The ²L terms of g⁹ with Coulomb repulsion on a sphere: a test of Hund's first rule by pair counting

Nine electrons occupy the 18 states of one l = 4 shell, without spin–orbit coupling. With n_λ the number of pairs of orbital angular momentum λ,
H = 100 n₀ + 17 n₁ + 20 n₂ − 7 n₃ − n₄ − 17 n₅ − 6 n₆ − 18 n₇ + 20 n₈,
scaled and rounded from Coulomb repulsion on a sphere's surface, less its monopole part. Bound E, the lowest of the 53 ²L terms, and compare it with the term that Hund's rules pick.

Bounds are rounded outwards (lower ones down, upper ones up), and the certificate's collected terms down. Gaps and percentages come from the printed numbers.

Hund's term ¹⁰S occurs once and contains the determinant with m = 4, …, −4 up. That has n₁ = 3, n₃ = 7, n₅ = 11 and n₇ = 15, so E(¹⁰S) = −455.

Minimizing ⟨H⟩ over mean n_λ ≥ 0, under conditions that every state obeys, bounds E from below. Of the 36 pairs, spin 1/2 makes Y = n₁ + n₃ + n₅ + n₇ = S(S + 1)/2 + 3·9·7/8 = 24 triplets. L = 8 fixes X = 2 n₁ + 6 n₂ + 12 n₃ + 20 n₄ + 30 n₅ + 42 n₆ + 56 n₇ + 72 n₈ at 72 + 9·7·20 = 1332. So E ≥ −484.2, at n₅ = 258/13, n₆ = 12 and n₇ = 54/13. The squares of the charge and spin multipoles of rank k ≤ 8 can't be negative: G_k = 9 + 2 Σ R_k n_λ ≥ 0 and G′_k = 27 + 2 (Σ_(λ odd) − 3 Σ_(λ even)) R_k n_λ ≥ 0, with the 6j symbol R_k = 9(−1)^λ{4 4 λ; 4 4 k}. With v particles unpaired (the seniority), the quasi-spin Casimir gives n₀ = (9 − v)(11 − v)/36. The levels divide into 2 with v = 3, 11 with v = 5, 23 with v = 7 and 17 with v = 9, so n₀ ≤ 4/3.

Each step imposes the violated condition that raises the bound most. Bounds come from the unrounded minima.
1. G₂ = 9 + (1540 n₀ + 1309 n₁ + 883 n₂ + 334 n₃ − 230 n₄ − 665 n₅ − 791 n₆ − 392 n₇ + 784 n₈)/770 is −22.6 there. Imposing G₂ ≥ 0 gives E ≥ −361.4, at n₃ = 141/22, n₄ = 297/26, n₇ = 387/22 and n₈ = 15/26. In its place, G′₆ (which was −5.3) would give −459.9, G′₅ (which was −17) would give −468.8 and G₆ (which was −3.1) would give −470.2.
2. G₄ = 9 + (2002 n₀ + 1001 n₁ − 299 n₂ − 949 n₃ − 467 n₄ + 581 n₅ + 721 n₆ − 784 n₇ + 196 n₈)/1001 is −16.1 there. Imposing G₄ ≥ 0 gives E ≥ −303.5, at n₁ = 13/7, n₃ = 111/11, n₆ = 387/35, n₇ = 928/77 and n₈ = 33/35. In its place, G′₃ (which was −21) would give −344.4 and G′₇ (which was −6.7) would give −344.9.
3. G₃ = 9 − (770 n₀ + 539 n₁ + 167 n₂ − 191 n₃ − 365 n₄ − 245 n₅ + 119 n₆ + 392 n₇ − 196 n₈)/385 is −3.80 there. Imposing G₃ ≥ 0 gives E ≥ −302.1, at n₁ = 29/25, n₃ ≈ 10.68, n₅ ≈ 1.25, n₆ = 259/25, n₇ ≈ 10.91 and n₈ = 41/25. In its place, G′₄ (which was −15) would give −302.7.
4. G′₄ = 27 − (6006 n₀ − 1001 n₁ − 897 n₂ + 949 n₃ − 1401 n₄ − 581 n₅ + 2163 n₆ + 784 n₇ + 588 n₈)/1001 is −13.1 there. Imposing G′₄ ≥ 0 gives E ≥ −300.2, at n₁ ≈ 1.94, n₃ ≈ 7.53, n₄ ≈ 2.87, n₅ ≈ 2.25, n₆ ≈ 7.73, n₇ ≈ 12.27 and n₈ ≈ 1.40. In its place, G₇ (which was −0.50) would give −301.9.
Now all 16 hold. For a certificate, subtract the conditions with rounded multipliers, collect terms, and give all 36 pairs the lowest coefficient:
H ≥ H − 13.13 G₂ − 4.116 G₄ − 0.3373 G₃ − 0.1374 G′₄ + 12.94 (Y − 24) − 0.02702 (X − 1332)
≥ −436.529 + 67.007 n₀ + 3.783 n₁ + 6.033 n₂ + 3.785 n₃ + 3.789 n₄ + 3.785 n₅ + 3.789 n₆ + 3.786 n₇ + 3.788 n₈
≥ −436.529 + 36·3.783 ≥ −300.4. The unrounded certificate, which isn't printed, proves the stronger −300.2.

The best ²L vector in 440 determinants, with n_λ ≈ 0.01, 2.26, 0.60, 5.50, 2.63, 6.18, 5.80, 10.06, 2.96, gives E ≤ −250.9. Its excess of 49.5 over −300.4 comes from the certificate's terms (multiplier times value in the unrounded state), led by 13.13·1.76 for G₂ (47%), 4.116·5.13 for G₄ (43%), 0.3373·4.18 for G₃ (3%), 2.25·0.601 for n₂ (3%) and 0.1374·9.61 for G′₄ (3%). The linear program (4 ms) leaves a gap of 24% of 204.1, that vector's distance to ¹⁰S. For O cubic in the fermion operators, O†O + OO† ≥ 0 has no three-body part. These T1 and T2 conditions (0.1 s) raise the bound to −269.5 (gap 9.1%).
So 185.5 ≤ E − E(¹⁰S) ≤ 204.1, with the lower bound from the run with T1 and T2, whose own certificate isn't printed. The ²L terms obey Hund's first rule, as is proved from step 1 on.

Lower and upper bounds on the lowest term of each of these types, measured from ¹⁰S:
term | how many | linear program | + T1, T2 | at most
²G | 52 | 153.3 | 184.7 | 203.5
²H | 54 | 153.6 | 184.5 | 204.5
²I | 56 | 153.9 | 184.5 | 208.7
²K | 53 | 154.3 | 184.9 | 210.1
²L | 53 | 154.8 | 185.5 | 204.1
²M | 44 | 155.2 | 186.0 | 212.1
²N | 40 | 155.8 | 186.7 | 204.1
²O | 32 | 156.4 | 187.4 | 207.5
²Q | 26 | 157.0 | 188.2 | 210.3